# Anderson's bound from overlapping clusters, with boundary terms: one C–H σ bond and two lone pairs of [CH₂=CHCH₂···H···Cl]⁻ with H1 1.10 Å from C2 and 2.57 Å from Cl

The reacting complex [CH₂=CHCH₂···H···Cl]⁻, with H1 1.10 Å from C2 and 2.57 Å from Cl, in a straight line. We keep 6 electrons in 4 atom-centred combinations of RHF/6-31G* orbitals, and freeze the other 36. They are 1 = s(H1), 2 = sp(C2→H1), 3 = p(Cl), 4 = p′(Cl). Only the Coulomb integrals (pp|qq) and the larger exchange integrals (pq|pq) are kept, and the mean field of the others is included in h.

H = Σ h_pq E_pq + ½ Σ (pq|rs) (E_pq E_rs − δ_qr E_ps), where E_pq = a†_p↑ a_q↑ + a†_p↓ a_q↓. It is defined by these rounded integrals, in units of 10 millihartree, with h_pq = h_qp and (pq|rs) = (qp|rs) = (rs|pq). Any others are zero.
h11 = −152, h22 = −145, h33 = −188, h44 = −185, h12 = −40, h13 = 7, h23 = −3
(11|11) = 83, (11|22) = 49, (11|33) = 23, (11|44) = 21, (22|22) = 78, (22|33) = 16, (22|44) = 15, (33|33) = 51, (33|44) = 45, (44|44) = 50
(34|34) = 3

Proved bounds are rounded outwards, and the gaps between them come from the printed numbers. Means, estimates and other approximate numbers below are rounded one at a time, so a list of them can miss its exact total in the last digit, and one that shows as zero may just be small. The bounds and gains that are used to compare choices come from unrounded coefficients, so a proof with rounded ones can differ from them. Choices that are combined are tuned again together, so their gains do not simply add.

The aim is to bound the lowest energy E of 6 electrons from below. If H is a sum of terms H_c on small clusters, and each has the lowest level e_c, then every H_c − e_c is a sum of squares, and E ≥ Σ e_c. Let z1 = E_11 − 1 be the excess of electrons in orbital 1, S1 its spin, T12 = E_12 + E_21 a hop and P12 = (E_12² + E_21²)/2 a pair hop, and so on.

## A trial state

For an upper bound use a Gutzwiller state ψ. Start from the determinant with these molecular orbitals, given as unnormalized combinations of orbitals 1 to 4:
two electrons in each of (3, 4, 0, 0), (−1, 1, 20, 0) and (0, 0, 0, 1)
Expand it in occupations of the original orbitals, and multiply each term by g_p for every doubly occupied p, with g = (0.85, 0.8, 0.8, 1).
Summing exactly over its determinants gives ⟨z⟩ ≈ (−0.20, 0.21, 0.99, 1.00) and E ≤ −638.01.

## Making H short-ranged

Choose a few clusters so that every hop and exchange integral lies in one, preferring those whose couplings are strong and share an orbital: A = {1, 2, 3} and B = {1, 3, 4}. We allow at most four clusters of three orbitals, and stop sooner if an extra one would add little in that respect.
In terms of the z, H has the constant −502.5, the linear terms −17.5 z1 − 26 z2 − 80 z3 − 80.5 z4, and the repulsion ½ Σ J_pq z_p z_q, with J_pq = (pp|qq) − ½ (pq|pq) for p ≠ q and J_pp = (pp|pp). An exchange integral also contributes (pq|pq)(P_pq − 2 S_p·S_q). The repulsion reaches beyond the clusters, so split it into a part that fits inside them and a long-ranged part W(z) that is a sum of squares when the charges add up to zero. The more is kept inside, the less is lost with W. Tuned numerically for clusters that share each term equally, and rounded, the part inside is
1.2 z1² − 0.4 z2² + 1.3 z3² − 7.3 z4² − 30.6 z1 z2 − 25.3 z1 z3 + 7 z1 z4 − 32.4 z2 z3 + 0.3 z3 z4
Exact elimination shows that the rest, W, is nonnegative for charges that add up to zero. So W(z − m) ≥ 0 for m = (−0.2, 0.2, 1, 1), which is near ⟨z⟩ and has the same sum as z. Dropping that square leaves W(z) − W(z − m), which has at most a constant and terms that are linear in z. Since Σ z = 2, we can also take a tuned chemical potential μ = 35.6 from every linear term and put it in the constant, which matters because the number of electrons in a cluster is not fixed. Then
H ≥ −531.224 + 9 z1 + 1.64 z2 − 23.98 z3 − 8.1 z4 + 1.2 z1² − 0.4 z2² + 1.3 z3² − 7.3 z4² − 30.6 z1 z2 − 25.3 z1 z3 + 7 z1 z4 − 32.4 z2 z3 + 0.3 z3 z4 − 40 T12 + 7 T13 − 3 T23 − 6 S3·S4 + 3 P34

## Equal shares

Divide each term about equally among the clusters that contain it:
HA = 4.5 z1 + 1.64 z2 − 12 z3 + 0.6 z1² − 0.4 z2² + 0.7 z3² − 30.6 z1 z2 − 40 T12 − 12.7 z1 z3 + 3.5 T13 − 32.4 z2 z3 − 3 T23
HB = 4.5 z1 − 11.98 z3 − 8.1 z4 + 0.6 z1² + 0.6 z3² − 7.3 z4² − 12.6 z1 z3 + 3.5 T13 + 7 z1 z4 + 0.3 z3 z4 − 6 S3·S4 + 3 P34

| cluster | lowest level, rounded down, with its three best numbers of electrons |
| --- | --- |
| A | −80.47 with 4 (singlet); −72.82 with 5 (doublet); −80.66 with 6 (singlet) |
| B | −27.01 with 4 (singlet); −27 with 5 (doublet); −26.98 with 6 (singlet) |

So E ≥ −531.224 − 80.66 − 27.01 = −638.894.

## Where the clusters disagree

The bound can be low because we dropped a square, or because the separate ground states of the clusters fail to fit together into one state of all the electrons. To fit, they must at least agree about the orbitals that they share. We compare seven types of operator on those orbitals: charges, squared charges, products of charges, hops, spin couplings, pair hops and hops times charges, by which we mean (z_p + z_q) T_pq. Here are the means in those ground states, for up to three operators of each type, on which they differ most.

| operator | in each cluster | in ψ |
| --- | --- | --- |
| z1 | 1.00 in A, −0.81 in B | −0.20 |
| z3 | 1.00 in A, 0.83 in B | 0.99 |
| z1² | 1.00 in A, 0.83 in B | 0.44 |
| z3² | 1.00 in A, 0.83 in B | 0.99 |
| z1 z3 | 1.00 in A, −0.82 in B | −0.20 |
| T13 | 0.00 in A, −1.10 in B | −0.24 |
| S1·S3 | 0.00 in A, −0.12 in B | −0.01 |
| P13 | 0.00 in A, 0.09 in B | 0.01 |

Adding x times an operator to one cluster and taking it from another leaves the sum unchanged. To first order it raises the bound by x times the difference of the means, so it should be added where its mean is larger. But that holds only until another level of a cluster becomes its lowest, which can be almost at once, as tuning μ tends to leave two levels nearly tied. So the means are only a guide. Even operators that aren't in H can be moved.

Here is the bound when some types of operator may be moved in the best way, with μ and the split of the repulsion tuned again each time (computed, not proved). With exactly equal shares it is about −638.65, and all the types together would give about −638.10. To find which of them matter, add them one at a time, best first. Stop at four, or once all the rest would gain less than 1 millihartree or 8% of the remaining gap to the upper bound. Besides rounding, two things can make a proof fall short of these bounds: its tuning favours small coefficients, and leaves W a safety margin.

Alone: charges, −638.10; squared charges, −638.11; products of charges, −638.21; hops, −638.18; spin couplings, −638.44; pair hops, −638.64; hops times charges, −638.65. Take the charges.

## A second bound

Tuned again for that choice, and rounded, the part inside is
0.3 z1² + 25 z2² + 23.1 z3² − 6.1 z1 z2 − 20.2 z1 z3 − 21.1 z1 z4 + 35.3 z3 z4
Exact elimination shows that the new W is also nonnegative for charges that add up to zero. With the same m, and μ = 41.1,
H ≥ −445.044 + 21.24 z1 − 41.52 z2 − 113.54 z3 − 68.82 z4 + 0.3 z1² + 25 z2² + 23.1 z3² − 6.1 z1 z2 − 20.2 z1 z3 − 21.1 z1 z4 + 35.3 z3 z4 − 40 T12 + 7 T13 − 3 T23 − 6 S3·S4 + 3 P34

Letting the charges move, and rounding, gives
HA = −9.5 z1 − 41.52 z2 − 42.8 z3 + 0.1 z1² + 25 z2² + 11.6 z3² − 6.1 z1 z2 − 40 T12 − 10.1 z1 z3 + 3.5 T13 − 3 T23
HB = 30.74 z1 − 70.74 z3 − 68.82 z4 + 0.2 z1² + 11.5 z3² − 10.1 z1 z3 + 3.5 T13 − 21.1 z1 z4 + 35.3 z3 z4 − 6 S3·S4 + 3 P34

| cluster | lowest level, rounded down, with its three best numbers of electrons |
| --- | --- |
| A | −100.01 with 4 (singlet); −89.61 with 5 (doublet); −73.32 with 6 (singlet) |
| B | −93.12 with 4 (singlet); −93.12 with 5 (doublet); −93.02 with 6 (singlet) |

So E ≥ −445.044 − 100.01 − 93.12 = −638.174.

The lower bound is at most 0.17 below the upper bound. Evaluating each nonnegative part in ψ shows where that slack lies.

| part | slack |
| --- | --- |
| the dropped square W(z − m) | 0.04 |
| cluster A, above its lowest level | 0.08 |
| cluster B, above its lowest level | 0.03 |
| rounding of the total and of the rows above | 0.02 |

## Result

So, rounding outwards, −638.18 ≤ E ≤ −638.01 is proved for this Hamiltonian. The window is 0.17 wide (about 1.7 millihartree). Diagonalizing in floating point gives E ≈ −638.10, which isn't part of the proof.

# The same method for one C–H σ bond and two lone pairs of [CH₂=CHCH₂···H···Cl]⁻ with H1 1.13 Å from C2 and 1.98 Å from Cl

The reacting complex [CH₂=CHCH₂···H···Cl]⁻, with H1 1.13 Å from C2 and 1.98 Å from Cl, in a straight line. We keep 6 electrons in 4 atom-centred combinations of RHF/6-31G* orbitals, and freeze the other 36. They are 1 = s(H1), 2 = sp(C2→H1), 3 = p(Cl), 4 = p′(Cl). Only the Coulomb integrals (pp|qq) and the larger exchange integrals (pq|pq) are kept, and the mean field of the others is included in h.

H = Σ h_pq E_pq + ½ Σ (pq|rs) (E_pq E_rs − δ_qr E_ps), where E_pq = a†_p↑ a_q↑ + a†_p↓ a_q↓. It is defined by these rounded integrals, in units of 10 millihartree, with h_pq = h_qp and (pq|rs) = (qp|rs) = (rs|pq). Any others are zero.
h11 = −171, h22 = −155, h33 = −199, h44 = −194, h12 = −39, h13 = 13, h23 = −3
(11|11) = 85, (11|22) = 49, (11|33) = 29, (11|44) = 26, (22|22) = 76, (22|33) = 19, (22|44) = 18, (33|33) = 52, (33|44) = 45, (44|44) = 50
(34|34) = 3

The aim is to bound the lowest energy E of 6 electrons from below.

## A trial state

For an upper bound use a Gutzwiller state ψ. Start from the determinant with these molecular orbitals, given as unnormalized combinations of orbitals 1 to 4:
two electrons in each of (7, 10, 0, 0), (−1, 1, 10, 0) and (0, 0, 0, 1)
Expand it in occupations of the original orbitals, and multiply each term by g_p for every doubly occupied p, with g = (0.9, 0.8, 0.8, 1).
Summing exactly over its determinants gives ⟨z⟩ ≈ (−0.21, 0.26, 0.95, 1.00) and E ≤ −673.09.

## Making H short-ranged

Choose a few clusters so that every hop and exchange integral lies in one, preferring those whose couplings are strong and share an orbital: A = {1, 2, 3} and B = {1, 3, 4}. We allow at most four clusters of three orbitals, and stop sooner if an extra one would add little in that respect.
In terms of the z, H has the constant −534.5, the linear terms −24.5 z1 − 31 z2 − 81.5 z3 − 81.5 z4, and the repulsion ½ Σ J_pq z_p z_q, with J_pq = (pp|qq) − ½ (pq|pq) for p ≠ q and J_pp = (pp|pp). An exchange integral also contributes (pq|pq)(P_pq − 2 S_p·S_q). The repulsion reaches beyond the clusters, so split it into a part that fits inside them and a long-ranged part W(z) that is a sum of squares when the charges add up to zero. Tuned numerically for clusters that share each term equally, and rounded, the part inside is
2.2 z1² + 1.9 z2² − 13.5 z4² − 27.3 z1 z2 − 25.6 z1 z3 + 6.5 z1 z4 − 32.6 z2 z3 − 2.6 z3 z4
Exact elimination shows that the rest, W, is nonnegative for charges that add up to zero. So W(z − m) ≥ 0 for m = (−0.2, 0.3, 0.9, 1), which is near ⟨z⟩ and has the same sum as z. Dropping that square leaves W(z) − W(z − m), which has at most a constant and terms that are linear in z. Since Σ z = 2, we can also take a tuned chemical potential μ = 43.5 from every linear term and put it in the constant, which matters because the number of electrons in a cluster is not fixed. Then
H ≥ −554.437 + 7.41 z1 − 3.66 z2 − 27.54 z3 − 5.01 z4 + 2.2 z1² + 1.9 z2² − 13.5 z4² − 27.3 z1 z2 − 25.6 z1 z3 + 6.5 z1 z4 − 32.6 z2 z3 − 2.6 z3 z4 − 39 T12 + 13 T13 − 3 T23 − 6 S3·S4 + 3 P34

## Equal shares

Divide each term about equally among the clusters that contain it:
HA = 3.7 z1 − 3.66 z2 − 13.8 z3 + 1.1 z1² + 1.9 z2² − 27.3 z1 z2 − 39 T12 − 12.8 z1 z3 + 6.5 T13 − 32.6 z2 z3 − 3 T23
HB = 3.71 z1 − 13.74 z3 − 5.01 z4 + 1.1 z1² − 13.5 z4² − 12.8 z1 z3 + 6.5 T13 + 6.5 z1 z4 − 2.6 z3 z4 − 6 S3·S4 + 3 P34

| cluster | lowest level, rounded down, with its three best numbers of electrons |
| --- | --- |
| A | −83.39 with 4 (singlet); −77.09 with 5 (doublet); −83.46 with 6 (singlet) |
| B | −36.35 with 4 (singlet); −36.31 with 5 (doublet); −36.34 with 6 (singlet) |

So E ≥ −554.437 − 83.46 − 36.35 = −674.247.

## Where the clusters disagree

The bound can be low because we dropped a square, or because the separate ground states of the clusters fail to fit together into one state of all the electrons. Here are the means in those ground states, for up to three operators of each type, on which they differ most.

| operator | in each cluster | in ψ |
| --- | --- | --- |
| z1 | 1.00 in A, −0.72 in B | −0.21 |
| z3 | 1.00 in A, 0.75 in B | 0.95 |
| z1² | 1.00 in A, 0.76 in B | 0.46 |
| z3² | 1.00 in A, 0.76 in B | 0.95 |
| z1 z3 | 1.00 in A, −0.74 in B | −0.23 |
| T13 | 0.00 in A, −1.30 in B | −0.49 |
| S1·S3 | 0.00 in A, −0.18 in B | −0.02 |
| P13 | 0.00 in A, 0.14 in B | 0.02 |

Here is the bound when some types of operator may be moved in the best way, with μ and the split of the repulsion tuned again each time (computed, not proved). With exactly equal shares it is about −674.11, and all the types together would give about −673.15.

Alone: charges, −673.15; squared charges, −673.20; products of charges, −673.43; hops, −673.24; spin couplings, −673.66; pair hops, −674.07; hops times charges, −674.10. Take the charges.

## A second bound

Tuned again for that choice, and rounded, the part inside is
0.5 z1² + 20.4 z2² + 24.5 z3² − 10.5 z1 z2 − 14.3 z1 z3 − 16.2 z1 z4 + 39.8 z3 z4
Exact elimination shows that the new W is also nonnegative for charges that add up to zero. With the same m, and μ = 54.9,
H ≥ −448.235 + 2.82 z1 − 52.14 z2 − 132.96 z3 − 86.11 z4 + 0.5 z1² + 20.4 z2² + 24.5 z3² − 10.5 z1 z2 − 14.3 z1 z3 − 16.2 z1 z4 + 39.8 z3 z4 − 39 T12 + 13 T13 − 3 T23 − 6 S3·S4 + 3 P34

Letting the charges move, and rounding, gives
HA = −19.1 z1 − 52.14 z2 − 51.1 z3 + 0.3 z1² + 20.4 z2² + 12.3 z3² − 10.5 z1 z2 − 39 T12 − 7.2 z1 z3 + 6.5 T13 − 3 T23
HB = 21.92 z1 − 81.86 z3 − 86.11 z4 + 0.2 z1² + 12.2 z3² − 7.1 z1 z3 + 6.5 T13 − 16.2 z1 z4 + 39.8 z3 z4 − 6 S3·S4 + 3 P34

| cluster | lowest level, rounded down, with its three best numbers of electrons |
| --- | --- |
| A | −107.83 with 4 (singlet); −107.77 with 5 (doublet); −107.04 with 6 (singlet) |
| B | −117.19 with 4 (singlet); −117.12 with 5 (doublet); −117.15 with 6 (singlet) |

So E ≥ −448.235 − 107.83 − 117.19 = −673.255.

The lower bound is at most 0.17 below the upper bound.

| part | slack |
| --- | --- |
| the dropped square W(z − m) | 0.05 |
| cluster A, above its lowest level | 0.06 |
| cluster B, above its lowest level | 0.05 |
| rounding of the total and of the rows above | 0.01 |

## Result

So, rounding outwards, −673.26 ≤ E ≤ −673.09 is proved for this Hamiltonian. The window is 0.17 wide (about 1.7 millihartree). Diagonalizing in floating point gives E ≈ −673.15, which isn't part of the proof.

# The same method for 6 electrons in 4 orbitals of [CH₂=CHCH₂···H···Cl]⁻ with H1 1.32 Å from C2 and 1.51 Å from Cl

The reacting complex [CH₂=CHCH₂···H···Cl]⁻, with H1 1.32 Å from C2 and 1.51 Å from Cl, in a straight line. We keep 6 electrons in 4 atom-centred combinations of RHF/6-31G* orbitals, and freeze the other 36. They are 1 = s(H1), 2 = sp(C2→H1), 3 = p(Cl), 4 = p′(Cl). Only the Coulomb integrals (pp|qq) and the larger exchange integrals (pq|pq) are kept, and the mean field of the others is included in h.

H = Σ h_pq E_pq + ½ Σ (pq|rs) (E_pq E_rs − δ_qr E_ps), where E_pq = a†_p↑ a_q↑ + a†_p↓ a_q↓. It is defined by these rounded integrals, in units of 10 millihartree, with h_pq = h_qp and (pq|rs) = (qp|rs) = (rs|pq). Any others are zero.
h11 = −187, h22 = −159, h33 = −209, h44 = −204, h12 = −32, h13 = 23, h23 = −3
(11|11) = 85, (11|22) = 45, (11|33) = 35, (11|44) = 32, (22|22) = 70, (22|33) = 21, (22|44) = 20, (33|33) = 54, (33|44) = 47, (44|44) = 50
(34|34) = 3

The aim is to bound the lowest energy E of 6 electrons from below.

## A trial state

For an upper bound use a Gutzwiller state ψ. Start from the determinant with these molecular orbitals, given as unnormalized combinations of orbitals 1 to 4:
two electrons in each of (11, 20, 1, 0), (−5, 2, 20, 0) and (0, 0, 0, 1)
Expand it in occupations of the original orbitals, and multiply each term by g_p for every doubly occupied p, with g = (0.9, 0.75, 0.75, 1).
Summing exactly over its determinants gives ⟨z⟩ ≈ (−0.25, 0.43, 0.82, 1.00) and E ≤ −691.97.

## Making H short-ranged

Choose a few clusters so that every hop and exchange integral lies in one, preferring those whose couplings are strong and share an orbital: A = {1, 2, 3} and B = {1, 3, 4}. We allow at most four clusters of three orbitals, and stop sooner if an extra one would add little in that respect.
In terms of the z, H has the constant −560.5, the linear terms −32.5 z1 − 38 z2 − 80.5 z3 − 81.5 z4, and the repulsion ½ Σ J_pq z_p z_q, with J_pq = (pp|qq) − ½ (pq|pq) for p ≠ q and J_pp = (pp|pp). An exchange integral also contributes (pq|pq)(P_pq − 2 S_p·S_q). The repulsion reaches beyond the clusters, so split it into a part that fits inside them and a long-ranged part W(z) that is a sum of squares when the charges add up to zero. Tuned numerically for clusters that share each term equally, and rounded, the part inside is
5.3 z1² + 9.5 z2² − 1.3 z3² − 19.1 z4² − 17.6 z1 z2 − 23.6 z1 z3 + 3.3 z1 z4 − 27 z2 z3 − 5.3 z3 z4
Exact elimination shows that the rest, W, is nonnegative for charges that add up to zero. So W(z − m) ≥ 0 for m = (−0.2, 0.4, 0.8, 1), which is near ⟨z⟩ and has the same sum as z. Dropping that square leaves W(z) − W(z − m), which has at most a constant and terms that are linear in z. Since Σ z = 2, we can also take a tuned chemical potential μ = 50 from every linear term and put it in the constant, which matters because the number of electrons in a cluster is not fixed. Then
H ≥ −572.156 + 3.24 z1 − 21.72 z2 − 26.94 z3 − 0.4 z4 + 5.3 z1² + 9.5 z2² − 1.3 z3² − 19.1 z4² − 17.6 z1 z2 − 23.6 z1 z3 + 3.3 z1 z4 − 27 z2 z3 − 5.3 z3 z4 − 32 T12 + 23 T13 − 3 T23 − 6 S3·S4 + 3 P34

## Equal shares

Divide each term about equally among the clusters that contain it:
HA = 1.6 z1 − 21.72 z2 − 13.5 z3 + 2.6 z1² + 9.5 z2² − 0.7 z3² − 17.6 z1 z2 − 32 T12 − 11.8 z1 z3 + 11.5 T13 − 27 z2 z3 − 3 T23
HB = 1.64 z1 − 13.44 z3 − 0.4 z4 + 2.7 z1² − 0.6 z3² − 19.1 z4² − 11.8 z1 z3 + 11.5 T13 + 3.3 z1 z4 − 5.3 z3 z4 − 6 S3·S4 + 3 P34

| cluster | lowest level, rounded down, with its three best numbers of electrons |
| --- | --- |
| A | −78.53 with 4 (singlet); −75.88 with 5 (doublet); −78.62 with 6 (singlet) |
| B | −43.1 with 4 (singlet); −43.08 with 5 (doublet); −43 with 6 (singlet) |

So E ≥ −572.156 − 78.62 − 43.1 = −693.876.

## Where the clusters disagree

The bound can be low because we dropped a square, or because the separate ground states of the clusters fail to fit together into one state of all the electrons. Here are the means in those ground states, for up to three operators of each type, on which they differ most.

| operator | in each cluster | in ψ |
| --- | --- | --- |
| z1 | 1.00 in A, −0.52 in B | −0.25 |
| z3 | 1.00 in A, 0.54 in B | 0.82 |
| z1² | 1.00 in A, 0.60 in B | 0.47 |
| z3² | 1.00 in A, 0.60 in B | 0.82 |
| z1 z3 | 1.00 in A, −0.58 in B | −0.31 |
| T13 | 0.00 in A, −1.65 in B | −0.95 |
| S1·S3 | 0.00 in A, −0.30 in B | −0.09 |
| P13 | 0.00 in A, 0.26 in B | 0.08 |

Here is the bound when some types of operator may be moved in the best way, with μ and the split of the repulsion tuned again each time (computed, not proved). With exactly equal shares it is about −693.71, and all the types together would give about −692.00.

Alone: charges, −692.01; squared charges, −692.37; products of charges, −692.71; hops, −692.33; spin couplings, −692.79; pair hops, −693.60; hops times charges, −693.71. Take the charges.

## A second bound

Tuned again for that choice, and rounded, the part inside is
1.3 z1² + 19.5 z2² + 21.4 z3² − 11.6 z1 z2 − 11.6 z1 z3 − 13.5 z1 z4 + 35 z3 z4
Exact elimination shows that the new W is also nonnegative for charges that add up to zero. With the same m, and μ = 53.7,
H ≥ −487.848 + 2.74 z1 − 53.82 z2 − 115.66 z3 − 77.9 z4 + 1.3 z1² + 19.5 z2² + 21.4 z3² − 11.6 z1 z2 − 11.6 z1 z3 − 13.5 z1 z4 + 35 z3 z4 − 32 T12 + 23 T13 − 3 T23 − 6 S3·S4 + 3 P34

Letting the charges move, and rounding, gives
HA = −12 z1 − 53.82 z2 − 41.9 z3 + 0.7 z1² + 19.5 z2² + 10.7 z3² − 11.6 z1 z2 − 32 T12 − 5.8 z1 z3 + 11.5 T13 − 3 T23
HB = 14.74 z1 − 73.76 z3 − 77.9 z4 + 0.6 z1² + 10.7 z3² − 5.8 z1 z3 + 11.5 T13 − 13.5 z1 z4 + 35 z3 z4 − 6 S3·S4 + 3 P34

| cluster | lowest level, rounded down, with its three best numbers of electrons |
| --- | --- |
| A | −94.33 with 4 (singlet); −93.4 with 5 (doublet); −94.22 with 6 (singlet) |
| B | −109.91 with 4 (singlet); −109.88 with 5 (doublet); −109.92 with 6 (singlet) |

So E ≥ −487.848 − 94.33 − 109.92 = −692.098.

The lower bound is at most 0.13 below the upper bound.

| part | slack |
| --- | --- |
| the dropped square W(z − m) | 0.06 |
| cluster A, above its lowest level | 0.02 |
| cluster B, above its lowest level | 0.04 |
| rounding of the total and of the rows above | 0.01 |

## Result

So, rounding outwards, −692.10 ≤ E ≤ −691.97 is proved for this Hamiltonian. The window is 0.13 wide (about 1.3 millihartree). Diagonalizing in floating point gives E ≈ −692.00, which isn't part of the proof.

# The same method for 6 electrons in 5 orbitals of dichlorosilylene with its Cl1–Si and Si–Cl3 bonds stretched to 2.35 Å

Dichlorosilylene (Cl₂Si, SMILES Cl[Si]Cl, with its heavy atoms numbered from the left), with its Cl1–Si and Si–Cl3 bonds stretched from 2.05 to 2.35 Å. It lies in the yz plane. We keep 6 electrons in 5 atom-centred combinations of RHF/cc-pVDZ orbitals, and freeze the other 42. They are 1 = px(Cl1), 2 = p(Cl1), 3 = sp(Cl1→Si), 4 = p(Si→Cl1), 5 = px(Si). Only the Coulomb integrals (pp|qq) and the larger exchange integrals (pq|pq) are kept, and the mean field of the others is included in h.

H = Σ h_pq E_pq + ½ Σ (pq|rs) (E_pq E_rs − δ_qr E_ps), where E_pq = a†_p↑ a_q↑ + a†_p↓ a_q↓. It is defined by these rounded integrals, in units of 10 millihartree, with h_pq = h_qp and (pq|rs) = (qp|rs) = (rs|pq). Any others are zero.
h11 = −267, h22 = −266, h33 = −293, h44 = −165, h55 = −136, h15 = −5, h34 = −19
(11|11) = 52, (11|22) = 46, (11|33) = 49, (11|44) = 25, (11|55) = 20, (22|22) = 51, (22|33) = 49, (22|44) = 25, (22|55) = 20, (33|33) = 62, (33|44) = 31, (33|55) = 23, (44|44) = 41, (44|55) = 34, (55|55) = 37
(12|12) = 3, (13|13) = 4, (23|23) = 4, (45|45) = 3

The aim is to bound the lowest energy E of 6 electrons from below.

## A trial state

For an upper bound use a Gutzwiller state ψ. Start from the determinant with these molecular orbitals, given as unnormalized combinations of orbitals 1 to 5:
two electrons in each of (5, 0, 0, 0, 1), (0, 1, 0, 0, 0) and (0, 0, 2, 1, 0)
Expand it in occupations of the original orbitals, and multiply each term by g_p for every doubly occupied p, with g = (0.7, 1, 0.8, 0.8, 0.7).
Summing exactly over its determinants gives ⟨z⟩ ≈ (0.86, 1.00, 0.51, −0.51, −0.86) and E ≤ −961.92.

## Making H short-ranged

Choose a few clusters so that every hop and exchange integral lies in one, preferring those whose couplings are strong and share an orbital: A = {1, 2, 3, 4} and B = {1, 3, 4, 5}. We allow at most three clusters of four orbitals, and stop sooner if an extra one would add little in that respect.
In terms of the z, H has the constant −812, the linear terms −104.5 z1 − 104 z2 − 114 z3 − 31 z4 − 22 z5, and the repulsion ½ Σ J_pq z_p z_q, with J_pq = (pp|qq) − ½ (pq|pq) for p ≠ q and J_pp = (pp|pp). An exchange integral also contributes (pq|pq)(P_pq − 2 S_p·S_q). The repulsion reaches beyond the clusters, so split it into a part that fits inside them and a long-ranged part W(z) that is a sum of squares when the charges add up to zero. Tuned numerically for clusters that share each term equally, and rounded, the part inside is
3 z1² + 6.2 z2² + 7 z3² + 3.6 z4² + 17.8 z5² + 2.2 z1 z2 − 14.9 z1 z4 − 3.7 z1 z5 + 3.7 z2 z3 − 11.2 z2 z4 − 9.9 z3 z4 − 1.7 z3 z5 + 14.9 z4 z5
Exact elimination shows that the rest, W, is nonnegative for charges that add up to zero. So W(z − m) ≥ 0 for m = (0.9, 1, 0.5, −0.5, −0.9), which is near ⟨z⟩ and has the same sum as z. Dropping that square leaves W(z) − W(z − m), which has at most a constant and terms that are linear in z. Since Σ z = 1, we can also take a tuned chemical potential μ = −22.9 from every linear term and put it in the constant, which matters because the number of electrons in a cluster is not fixed. Then
H ≥ −877.82 − 15.68 z1 − 18.88 z2 − 24.18 z3 + 51.72 z4 + 44.52 z5 + 3 z1² + 6.2 z2² + 7 z3² + 3.6 z4² + 17.8 z5² + 2.2 z1 z2 − 14.9 z1 z4 − 3.7 z1 z5 + 3.7 z2 z3 − 11.2 z2 z4 − 9.9 z3 z4 − 1.7 z3 z5 + 14.9 z4 z5 − 6 S1·S2 + 3 P12 − 8 S1·S3 + 4 P13 − 5 T15 − 8 S2·S3 + 4 P23 − 19 T34 − 6 S4·S5 + 3 P45

## Equal shares

Divide each term about equally among the clusters that contain it:
HA = −7.8 z1 − 18.88 z2 − 12.1 z3 + 25.9 z4 + 1.5 z1² + 6.2 z2² + 3.5 z3² + 1.8 z4² + 2.2 z1 z2 − 6 S1·S2 + 3 P12 − 4 S1·S3 + 2 P13 − 7.5 z1 z4 + 3.7 z2 z3 − 8 S2·S3 + 4 P23 − 11.2 z2 z4 − 5 z3 z4 − 9.5 T34
HB = −7.88 z1 − 12.08 z3 + 25.82 z4 + 44.52 z5 + 1.5 z1² + 3.5 z3² + 1.8 z4² + 17.8 z5² − 4 S1·S3 + 2 P13 − 7.4 z1 z4 − 3.7 z1 z5 − 5 T15 − 4.9 z3 z4 − 9.5 T34 − 1.7 z3 z5 + 14.9 z4 z5 − 6 S4·S5 + 3 P45

| cluster | lowest level, rounded down, with its three best numbers of electrons |
| --- | --- |
| A | −35.06 with 4 (triplet); −35.01 with 5 (doublet); −34.95 with 6 (singlet) |
| B | −47.38 with 2 (singlet); −49.25 with 3 (doublet); −49.76 with 4 (singlet) |

So E ≥ −877.82 − 35.06 − 49.76 = −962.64.

## Where the clusters disagree

The bound can be low because we dropped a square, or because the separate ground states of the clusters fail to fit together into one state of all the electrons. Here are the means in those ground states, for up to three operators of each type, on which they differ most.

| operator | in each cluster | in ψ |
| --- | --- | --- |
| z1 | 0.00 in A, 0.84 in B | 0.86 |
| z3 | 0.83 in A, 0.49 in B | 0.51 |
| z4 | −0.83 in A, −0.49 in B | −0.51 |
| z1² | 0.00 in A, 0.85 in B | 0.86 |
| z3² | 0.84 in A, 0.57 in B | 0.58 |
| z4² | 0.84 in A, 0.57 in B | 0.58 |
| z1 z3 | 0.00 in A, 0.38 in B | 0.44 |
| z1 z4 | 0.00 in A, −0.38 in B | −0.44 |
| z3 z4 | −0.84 in A, −0.57 in B | −0.58 |
| T34 | 1.10 in A, 1.70 in B | 1.69 |
| S3·S4 | −0.12 in A, −0.32 in B | −0.32 |
| P34 | 0.12 in A, 0.28 in B | 0.27 |

Here is the bound when some types of operator may be moved in the best way, with μ and the split of the repulsion tuned again each time (computed, not proved). With exactly equal shares it is about −962.52, and all the types together would give about −962.49.

Here moving operators gains too little, so keep the equal shares.

The lower bound is at most 0.72 below the upper bound.

| part | slack |
| --- | --- |
| the dropped square W(z − m) | 0.00 |
| cluster A, above its lowest level | 0.23 |
| cluster B, above its lowest level | 0.49 |

## Result

So −962.64 ≤ E ≤ −961.92 is proved for this Hamiltonian. The window is 0.72 wide (about 7.2 millihartree). Diagonalizing in floating point gives E ≈ −962.49, which isn't part of the proof.